Density-matrix bounds for Se₂⁺ as its bond stretches, (7e, 6o)

The bond length is set to r = 1.8, 2.09, 2.5, 3, 3.6, 4.2 and 5.2 Å. At each point H is the Coulomb Hamiltonian of 7 electrons in the 6 natural orbitals of a ²B₂g CASSCF/cc-pVDZ solution, with 30 inner orbitals (8 ag, 1 b₁g, 3 b₂g, 3 b₃g, 1 au, 8 b₁u, 3 b₂u, 3 b₃u) kept full. The orbitals are instead those of ²B₁u at 3.6, 4.2 and 5.2 Å. This finite model is defined by its integrals in double precision, and its lower bounds say nothing about the continuum.

Orbitals at 2.09 Å (D2h labels; main atomic weights):
1 (ag): σ; Se 4p 96%
2 (b₃u): π; Se 4p 99%
3 (b₂u): π; Se 4p 98%
4 (b₂g): π*; Se 4p 100%
5 (b₃g): π*; Se 4p 99%
6 (b₁u): σ*; Se 4p 81%, Se 4s 13%

E(r) is H's lowest doublet eigenvalue, in millihartree (mEh) from −4799.304 hartree. The correlation energy will mean its depth below Φ, the high-spin determinant of these orbitals with most weight in that state. How do the lower bounds hold up along this path, and what do they prove about its shape?

Energy bounds are rounded outwards (lower ones down, upper ones up). The gaps and percentages that follow come from the printed numbers.

⟨H⟩ is linear in the one- and two-electron density matrices (the moments), so its minimum under conditions that every state obeys is a lower bound, here certified in interval arithmetic. The minimizing moments are called the optimum. With annihilators a, occupations n = a†a and their total N, ⟨B†B⟩ ≥ 0 for any linear combination B of monomials aa (D), a†a† (Q) or a†a (G). For aaa (T1) or a†aa (T2), the three-electron terms cancel in ⟨B†B + BB†⟩ ≥ 0. With S_z = S = 1/2, the sum rules are ⟨X(N↑ − 4)⟩ = ⟨X(N↓ − 3)⟩ = ⟨XS₊⟩ = 0 for X = 1 or a†a.

Full CI gives the trial state Ψ, which is numerically exact, so the gaps below are the lower bounds' own slack.
r | state | natural occupations | weight of Φ | correlation energy | E ≤
1.8 Å | ²B₂g | 1.98 1.98 1.94 1.02 0.06 0.02 | 0.95 | 50.6 | 16.355
2.09 Å | ²B₂g | 1.96 1.96 1.87 1.04 0.13 0.04 | 0.90 | 78.5 | −78.067
2.5 Å | ²B₂g | 1.92 1.90 1.69 1.08 0.31 0.10 | 0.78 | 130 | −51.72
3 Å | ²B₂g | 1.83 1.77 1.35 1.16 0.65 0.24 | 0.53 | 201 | −0.4
3.6 Å | ²B₁u | 1.90 1.10 1.09 1.09 0.91 0.91 | 0.21 | 320 | 21.5
4.2 Å | ²B₁u | 1.81 1.19 1.03 1.03 0.97 0.97 | 0.17 | 360 | 30.8
5.2 Å | ²B₁u | 1.71 1.29 1.01 1.01 0.99 0.99 | 0.14 | 395 | 38.6
At 3 Å, 3.6 Å, 4.2 Å and 5.2 Å, Φ is a poor reference. It may lie well above the Hartree–Fock determinant, which would make the relative gaps there look smaller.

Lower bounds, with each gap as a share of the correlation energy:
r | DQ | DQG | DQG+T1 | DQG+T1+T2
1.8 Å | −159.6 (348%) | 14.32 (4.0%) | 15.144 (2.4%) | 16.258 (0.19%)
2.09 Å | −380 (385%) | −82.76 (6.0%) | −81.01 (3.7%) | −78.531 (0.59%)
2.5 Å | −562 (393%) | −66.06 (11%) | −61.03 (7.2%) | −56.50 (3.7%)
3 Å | −716 (356%) | −31.4 (15%) | −27.4 (13%) | −21.4 (10%)
3.6 Å | −846 (271%) | −14.9 (11%) | −13.9 (11%) | −12.3 (11%)
4.2 Å | −929 (267%) | −17.3 (13%) | −16.5 (13%) | −16.1 (13%)
5.2 Å | −1023 (269%) | −22.1 (15%) | −21.6 (15%) | −21.5 (15%)
mean seconds | 0.04 | 0.07 | 0.1 | 0.5

Next is the DQG optimum, uncertified. An eigenvalue is the least value of a condition's mean square over B with coefficients of norm 1 (– if above −10⁻⁵). At 2.5 Å, 3 Å, 3.6 Å, 4.2 Å and 5.2 Å another doublet is so close that the optimum may resemble a mixture of states.
r | DQG gap | largest difference from Ψ's occupations | T1 eigenvalue | T2 eigenvalue | gap closed by T1
1.8 Å | 2.035 | 0.0095 | −0.0029 | −0.0042 | 40%
2.09 Å | 4.693 | 0.051 | −0.0086 | −0.012 | 37%
2.5 Å | 14.34 | 0.31 | −0.034 | −0.048 | 35%
3 Å | 31.0 | 0.30 | −0.066 | −0.11 | 13%
3.6 Å | 36.4 | 0.40 | −0.076 | −0.18 | 2.7%
4.2 Å | 48.1 | 0.34 | −0.087 | −0.12 | 1.7%
5.2 Å | 60.7 | 0.31 | −0.092 | −0.11 | 0.8%

At 2.09 Å, Ψ has the leading weights |222100⟩ 0.902, |220120⟩ 0.042, |211210⟩ 0.024 (digits are occupations of that point's natural orbitals, in order). The DQG optimum violates T2, for example on orbitals 1 [σ], 5 [π*] and 6 [σ*]. For B = a†₅↓a₆↑a₁↑ (braces are anticommutators), {B†, B} = n₁↑(1−n₅↓)n₆↑ + (1−n₁↑)n₅↓(1−n₆↑) = n₅↓ − n₁↑n₅↓ + n₁↑n₆↑ − n₅↓n₆↑ has the mean 0.001 in Ψ, but −0.004 in that optimum. Alone, this inequality gives E ≥ −82.70, closing 1.3% of the gap.

That optimum also violates T1, for example on orbitals 3 [π] and 5 [π*]. For B = a₅↓a₅↑a₃↓, {B†, B} = n₃↓n₅↑n₅↓ + (1−n₃↓)(1−n₅↑)(1−n₅↓) = 1 − n₃↓ − n₅↑ − n₅↓ + n₃↓n₅↑ + n₃↓n₅↓ + n₅↑n₅↓ has the mean 0.002 in Ψ, but −0.004 in that optimum. Alone, this inequality gives E ≥ −82.74, closing 0.4% of the gap.

At 5.2 Å, where the DQG gap is largest in mEh, Ψ has the leading weights |211111⟩ 0.177, |212200⟩ 0.135, |212020⟩ 0.133. The DQG optimum violates T1, for example on orbitals 3 [π] and 5, 6 [π*]. Take B₁ = a₅↓a₅↑a₃↓ and B₂ = a₆↓a₆↑a₃↓.
rounded mean of | Ψ | DQG
{B₁†, B₁} = n₃↓n₅↑n₅↓ + (1−n₃↓)(1−n₅↑)(1−n₅↓) = 1 − n₃↓ − n₅↑ − n₅↓ + n₃↓n₅↑ + n₃↓n₅↓ + n₅↑n₅↓ | 0.339 | 0.214
{B₂†, B₂} = n₃↓n₆↑n₆↓ + (1−n₃↓)(1−n₆↑)(1−n₆↓) | 0.000 | −0.006
{B₁†, B₂} = [n₃↓ + (1−n₃↓)]a†₅↑a†₅↓a₆↓a₆↑ = a†₅↑a†₅↓a₆↓a₆↑ | 0.000 | −0.101
The last column's −0.006 for B₂ is already impossible, and the cross term makes it worse. For B = B₁ + 2B₂, ⟨B†B + BB†⟩ = 0.214 − 4×0.006 − 4×0.101 = −0.214, against 0.339 in Ψ. Alone, this 2×2 block gains next to nothing.

That optimum also violates T2, for example on orbitals 1 [σ], 2 [σ*], 4 [π] and 5 [π*]. Take B₁ = a†₂↓a₄↓a₄↑, B₂ = a†₂↓a₅↓a₅↑ and B₃ = a†₁↓a₅↓a₄↑.
rounded mean of | Ψ | DQG
{B₁†, B₁} = (1−n₂↓)n₄↑n₄↓ + n₂↓(1−n₄↑)(1−n₄↓) = n₂↓ − n₂↓n₄↑ − n₂↓n₄↓ + n₄↑n₄↓ | 0.340 | 0.314
{B₂†, B₂} = (1−n₂↓)n₅↑n₅↓ + n₂↓(1−n₅↑)(1−n₅↓) | 0.337 | 0.197
{B₃†, B₃} = (1−n₁↓)n₄↑n₅↓ + n₁↓(1−n₄↑)(1−n₅↓) | 0.053 | 0.047
{B₁†, B₂} = [(1−n₂↓) + n₂↓]a†₄↑a†₄↓a₅↓a₅↑ = a†₄↑a†₄↓a₅↓a₅↑ | −0.339 | −0.236
{B₁†, B₃} = −[n₄↑ + (1−n₄↑)]a†₁↓a†₄↓a₅↓a₂↓ = −a†₁↓a†₄↓a₅↓a₂↓ | −0.107 | 0.028
{B₂†, B₃} = −[n₅↓ + (1−n₅↓)]a†₁↓a†₅↑a₄↑a₂↓ = −a†₁↓a†₅↑a₄↑a₂↓ | 0.106 | 0.049
For B = B₁ + B₂ − B₃, the last column gives ⟨B†B + BB†⟩ = 0.314 + 0.197 + 0.047 − 2×0.236 − 2×0.028 − 2×0.049 = −0.068, against 0.054 in Ψ. Alone, this 3×3 block gains next to nothing.

One point's lower bound and another's upper bound enclose E(5.2 Å) − E(2.09 Å), which the trial energies put at 116.667.
conditions | at least | at most | width over that
DQG | −22.1 − (−78.067) = 55.967 | 38.6 − (−82.76) = 121.36 | 56%
DQG+T1 | −21.6 − (−78.067) = 56.467 | 38.6 − (−81.01) = 119.61 | 54%
DQG+T1+T2 | −21.5 − (−78.067) = 56.567 | 38.6 − (−78.531) = 117.131 | 52%
DQG proves that 2.09 Å is the lowest of these points in this orbital space, whereas DQ cannot rule out 1.8 Å, 2.5 Å, 3 Å, 3.6 Å, 4.2 Å or 5.2 Å.